Exactly solvable pieces for the spin-1/2 Heisenberg model on the doubly decorated triangular lattice, J = (1, 1)

Spins 1/2 sit on the infinite triangular lattice with two extra sites in a row on every bond. Its 2D cell has seven sites (A, B1 to B6), and B2(−1,0) is B2 shifted by (−1,0) cells. Each cell's nine bonds form two symmetry classes:
class 1, J₁ = 1: A–B1, A–B2, A–B3, A–B4, A–B5, A–B6 (making six-arm stars)
class 2, J₂ = 1: B1–B2(−1,0), B3–B5(0,1), B4–B6(−1,1) (making dimers)
H = Σ J Sᵢ·Sⱼ counts each bond once, with ħ = 1. Bound the ground-state energy per site, e.

Decimal bounds are rounded outwards (lower ones down, upper ones up). Gaps and percentages come from the printed numbers.

Let cₖ be the mean of ⟨S·S⟩ over class k. The classes have 6/7 and 3/7 bonds per site, so e = (6/7)c₁ + (3/7)c₂. An operator inequality on a small piece, averaged over its symmetry copies, constrains c₁ and c₂ in any state. Minimizing e under such constraints gives a lower bound. A piece's sites are numbered as listed, and a sum of spins shares its letter with its quantum number.

Single bonds allow −3/4 ≤ c₁, c₂ ≤ 1/4, so e ≥ −27/28, with the optimum c = (−3/4, −3/4).

Stars.
(a) On the two-arm star {B1, A, B2(−1,0)}, K = S₂+S₃ and T = S₁+K give S₁·K = (1/2)T(T+1) − (1/2)K(K+1) − 3/8, with minimum −1 at (K, T) = (1, 1/2) (next 0 at (0, 1/2), then 1/2 at (1, 3/2)). Its bonds 1–2 (class 1) and 1–3 (class 2) give c₁ + c₂ ≥ −1, which the last optimum's −3/2 violates.
(b) On the six-arm star {A, B1, B2, B3, B4, B5, B6}, K = S₂+…+S₇ and T = S₁+K give S₁·K = (1/2)T(T+1) − (1/2)K(K+1) − 3/8, with minimum −2 at (K, T) = (3, 5/2) (next −3/2 at (2, 3/2), then −1 at (1, 1/2)). Its six bonds of class 1 give 6c₁ ≥ −2, which the last optimum's −9/2 violates.
By (a) and (b), e = (3/7)(c₁ + c₂) + (1/14)(6c₁) ≥ −3/7 − 1/7 = −4/7, now at c = (−1/3, −2/3).

Trial states give upper bounds.
Point the spins in a plane, with A at 0°, B1 at 160°, B2 at 200°, B3 at 160°, B4 at 200°, B5 at 200°, B6 at 160°, and turn them by 240° and 120° per cell along the two axes. Then c₁ = (1/4)cos 160° and c₂ = (1/4)cos 160°, so e ≤ −0.3020.
Put B2, B3, B4, B5 and B6 down and A and B1 up, reversing with each step along the second axis. Then 5 of 6 and 3 of 3 bonds are antiparallel, so c = (−1/6, −1/4) and e ≤ −1/4 = −0.25.
On each antiparallel bond, with i up and j down, now apply exp(−2iθ SˣᵢSʸⱼ), and write s = sin θ, u = cos θ. These gates commute, and a partner of spin S shortens a site's mean spin by u^(2S). Summing 2S over a site's partners gives m = 5 (A), 1 (B1) and 2 (B2, B3, B4, B5, B6). With g = uᵐ⁻¹, a gated bond's ⟨S·S⟩ is multiplied by gᵢgⱼ + s(gᵢ + gⱼ), and any other's by u^(2S) for each partner that its ends don't share:
  c₁ = −(5/24)u⁵ + (1/24)u⁶ − (5/24)su − (5/24)su⁴
  c₂ = −(1/12)u − (1/6)u² − (1/12)s − (5/12)su
At s = 0.43, c ≈ (−0.2428, −0.4087) and e ≤ −0.3832.
Or isolate the bonds {A, B6}, {B1, B2(−1,0)}, {B3, B5(0,1)}, {B4, B6(−1,1)}, {B3(0,1), B5(0,2)}, {A(0,1), B4(0,1)} and {B1(0,1), B2(−1,1)}, repeated by (1,0) and (1,−2). Rotation-averaged ground states make all other bonds vanish. So e ≤ (−7 × 3/4)/14 = −3/8 = −0.375.

Each row keeps the pieces above it, except in the last column. Gaps run from the exact fractions above to the −0.3832 of the gated state, relative to its magnitude.
pieces added | inequalities kept for these pieces (the strongest for each left side) | e ≥ | gap | e ≥ from these and single bonds
single bonds | 4 | −0.9643 | 152% | −0.9643
stars | 2 | −0.5715 | 49% | −0.5715

So −0.5715 ≤ e ≤ −0.3832. The gated state leaves slack 0.3485 in (a) and 0.5432 in (b). Multiplied by 3/7 and 1/14, that is 79% and 21% of the gap of 0.1883. With e ≤ −0.3832, the inequalities above force −0.334 ≤ c₁ ≤ −0.072; c₂ ≤ −0.227.